Six quantum particles joined as a network of 6 bonds: bounds from springs

Six distinguishable particles of mass 1 move in the two-dimensional continuum at zero total momentum. They are bonded along 12, 15, 23, 26, 34, 45, and H = Σpᵢ²/2mᵢ + Σ_bonds v(r), with ħ = 1. Bound the ground-state energy E for v = −1/r and v = r.

Bounds are rounded outwards (lower ones down, upper ones up), and the constants in their formulas in the safe direction. Percentages come from the printed numbers.

If the kinetic energy is at least Σap², with each p conjugate to its bond, then E is at least the sum of the lowest levels e(a) of ap² + v. The naive split divides each particle's 1/2m equally among its bonds. Any springs kr²/2 on the bonds give a split that wastes nothing: if their ground state has ⟨r²⟩ = D on a bond, then a = kD²/2 and p = Σₗ⟨rₗ·r⟩pₗ/⟨r²⟩ (optimized Hall–Post). In the tables D, a and e are rounded down in turn, and sums count each bond of a row. For k = 1 the normal modes' z = ω² solve (z − 2)(z² − 5z + 3)(z² − 5z + 5) = 0, and are 0.697, 1.38, 2, 3.62, 4.30, so Σω = ΣD ≈ 7.40.
bonds | naive a | D | a
12, 23 | 1/4 + 1/6 = 5/12 | 1.193681 | 0.712437
15, 34 | 1/4 + 1/4 = 1/2 | 1.228086 | 0.754097
26 | 1/6 + 1/2 = 2/3 | 1.326600 | 0.879933
45 | 1/4 + 1/4 = 1/2 | 1.231073 | 0.757770

For v = −1/r, scaling gives e(a) = −1/a. The best springs obey k ∝ 1/D^(3/2), solved by iteration (0.04 s) and rounded.
bond | naive e | e at k = 1 | tuned k | D | a | e
12 (×2) | −2.4000 | −1.4037 | 1 | 1.20884 | 0.73064 | −1.3687
15 (×2) | −2.0000 | −1.3261 | 0.93 | 1.26919 | 0.74904 | −1.3351
26 | −1.5000 | −1.1365 | 0.63 | 1.64564 | 0.85306 | −1.1723
45 | −2.0000 | −1.3197 | 0.92 | 1.27919 | 0.75271 | −1.3286
Summing over bonds gives E ≥ −12.3000 (naive), −7.9158 (k = 1) and −7.9085 (tuned k). Parabolas α + 0.32 kr²/2 that touch v lie above it, so envelope theory gives Σα + Σω ≤ −5.9323 + 6.9920 × √0.32, and E ≤ −1.9770. A Gaussian with variances sD has ⟨H⟩ ≤ 1.7480/s − 6.5899/√s, so E ≤ −6.2109 at s = 0.281. Write it as exp(−ρ²/4s). Any function of this hyperradius ρ sees at most −0.69920∇² − 19.229/ρ in 10 dimensions, the operator that reproduces those terms, so E ≤ −6.5287. A sum of 50 Gaussians reaches −7.4159 (10 s).
Thus −7.9085 ≤ E ≤ −7.4159. Relative to the best upper bound, the three splits fall short by 66%, 6.7% and 6.6%, and the envelope misses by 73%. Tuning the springs closes 1% of the gap left at k = 1.

For v = r, scaling gives e(a) ≥ 1.73721 a^(1/3). The best springs obey k ∝ 1/√D, solved by iteration (0.05 s) and rounded.
bond | naive e | e at k = 1 | tuned k | D | a | e
12 (×2) | 1.2975 | 1.551557 | 1 | 1.196908 | 0.716294 | 1.554352
15 (×2) | 1.3788 | 1.581228 | 0.98 | 1.239179 | 0.752426 | 1.580060
26 | 1.5175 | 1.664698 | 0.93 | 1.372429 | 0.875856 | 1.662123
45 | 1.3788 | 1.583791 | 0.98 | 1.242838 | 0.756876 | 1.583168
Summing over bonds gives E ≥ 8.2489 (naive), 9.514059 (k = 1) and 9.514115 (tuned k). Parabolas α + 0.889 kr²/2 that touch v lie above it, so envelope theory gives Σα + Σω ≤ 3.4514 + 7.3170 × √0.889, and E ≤ 10.3504. A Gaussian with variances sD has ⟨H⟩ ≤ 1.8293/s + 8.3982 √s, so E ≤ 9.5497 at s = 0.575. Functions of its hyperradius see at most −0.73172∇² + 2.7229 ρ in 10 dimensions, so E ≤ 9.5395. A sum of 50 Gaussians reaches 9.5222 (2.6 s).
Thus 9.514115 ≤ E ≤ 9.5222. Relative to the best upper bound, the three splits fall short by 13%, 0.085% and 0.085%, and the envelope misses by 8.7%. Tuning the springs closes under 1% of the gap left at k = 1.